Ground state of a quantum tree with four Dirichlet ends

The wires are AB, AC, AD, CE, DF, CO, DO, EO, GO of length 1; EG, GH of length 3. On each, the Hamiltonian is −d²/dx². At an end marked O, ψ = 0. At the vertices A to H, ψ is continuous and its outgoing slopes add up to zero. Bound the lowest level λ₁.

Bounds are rounded outwards (lower ones down, upper ones up), and the tabulated energies are rounded up. Gaps come from the printed bounds.

The total length is 15, and cutting AB, DF or GH would isolate a part from O, so rearrangement onto an interval with one free end gives λ₁ ≥ π²/900 ≥ 0.0109.

The torsion function w solves −w″ = 1. Its vertex values, named after the vertices, obey Σ(own − neighbour's)/ℓ = Σℓ/2, summed over a vertex's wires, of lengths ℓ:

6A − 2B − 2C − 2D = 3
−2A + 2B = 1
−2A + 6C − 2E = 3
−2A + 6D − 2F = 3
−6C + 14E − 2G = 15
−2D + 2F = 1
−2E + 10G − 2H = 21
−2G + 2H = 9

So (A, B, C, D, E, F, G, H) = (130, 147, 93, 99, 98, 116, 152, 305)/34.

wire | ℓ | w, with x from the first end | maximum | ∫w | ∫w²
AB | 1 | 65/17 + x − x²/2 | 147/34 at B | 4.16 | 17.30
AC | 1 | 65/17 − 10x/17 − x²/2 | 65/17 at A | 3.36 | 11.41
AD | 1 | 65/17 − 7x/17 − x²/2 | 65/17 at A | 3.45 | 11.98
CE | 1 | 93/34 + 11x/17 − x²/2 | 2.945 at x = 11/17 | 2.89 | 8.37
DF | 1 | 99/34 + x − x²/2 | 58/17 at F | 3.25 | 10.55
EG | 3 | 49/17 + 69x/34 − x²/2 | 4.942 at x = 69/34 | 13.28 | 59.75
GH | 3 | 76/17 + 3x − x²/2 | 305/34 at H | 381/17 | 172.83
CO | 1 | 93/34 − 38x/17 − x²/2 | 93/34 at C | 1.45 | 2.73
DO | 1 | 99/34 − 41x/17 − x²/2 | 99/34 at D | 1.54 | 3.08
EO | 1 | 49/17 − 81x/34 − x²/2 | 49/17 at E | 1.52 | 3.02
GO | 1 | 76/17 − 135x/34 − x²/2 | 76/17 at G | 2.32 | 7.04

For a positive function, the least value of −w″/w is a lower bound (Barta), so λ₁ ≥ 1/max w ≥ 0.1114. As a trial state, w gives λ₁ ≤ ∫w/∫w² ≈ 59.63/308.1, at most 0.1936.

A bound on λ₂ comes from the trace of the Green function. Between vertices it is the inverse R of the conductance matrix, and 51R has the lower triangle

A: 46
B: 46 97
C: 18 18 27
D: 23 23 9 37
E: 8 8 12 4 28
F: 23 23 9 37 4 88
G: 2 2 3 1 7 1 40
H: 2 2 3 1 7 1 40 193

Setting ψ = 0 at all vertices lowers no level, and reduces Σ1/λₙ by T = Σℓ(Rᵤᵤ + Rᵤᵥ + Rᵥᵥ)/3 = (189 + 91 + 106 + 67 + 162 + 225 + 819 + 27 + 37 + 28 + 40)/153 = 199/17. It leaves the lowest levels π²/9 and π²/9. So 1/λ₁ ≤ T + 9/π², or λ₁ ≥ 0.07925, and 1/λ₂ ≤ T + 18/π² − 1/0.1936, or λ₂ ≥ 0.119. That fails to clear 0.1936.

Grounding one more vertex (ψ = 0 there) gives a lowest level of at most λ₂. The new torsion function peaks at 405/46 for A, 8.881 for B, 26/3 for C, 329/37 for D, 33/4 for E, 393/44 for F, 9/2 for G and 4.231 for H. With H grounded it has A = 720/193, B = 1633/386, C = 501/193, D = 553/193, E = 987/386, F = 1299/386, G = 504/193 and peaks at B, so Barta gives λ₂ ≥ 0.236.

With more digits, the energy of w is 59.6324/308.057 ≈ 0.19358, and its variance is 15/308.057 − 0.19358² ≈ 0.01122. Temple's bound is 0.19358 − 0.01122/(0.236 − 0.19358), which leaves nothing. Each further step solves −v″ = w and replaces w by v. The table gives its energy and variance, and Temple's bound both with λ₂ ≥ 0.236 and with λ₂ ≥ 0.338, which an exact count of levels proves.

step | upper | variance | lower, with 0.236 | with 0.338 | smaller gap/upper | time so far
1 | 0.1936 | 0.01122 | no bound | 0.1158 | 40% | <1 ms
2 | 0.16555 | 0.00155 | 0.1435 | 0.1565 | 5.5% | 2 ms
3 | 0.15881 | 0.000344 | 0.1543 | 0.1568 | 1.3% | 4 ms
4 | 0.157322 | 7.412×10⁻⁵ | 0.15637 | 0.15691 | 0.26% | 6 ms

With the bound on λ₂ at 2.15 times the last energy, this converges slowly. On a wire of length ℓ, a solution of energy k² is fixed by its end values, which allows an exact count. The number of levels below k² is Σ⌊kℓ/π⌋ plus the number of negative Gaussian pivots of the vertex matrix with diagonal Σ cot kℓ and off-diagonals −1/sin kℓ.

Here every kℓ is below π, so only the pivots count.

k | pivots, A to H | count
0.3961 | 7.17, 1.45, 5.63, 5.21, 3.90, 1.07, 2.89, 0.00011 | 0
0.3962 | 7.17, 1.45, 5.63, 5.21, 3.89, 1.07, 2.89, −0.00034 | 1

The count alone gives 0.156895 ≤ λ₁ ≤ 0.156975. The iteration's best lower bound is sharper, so in all 0.15691 ≤ λ₁ ≤ 0.156975.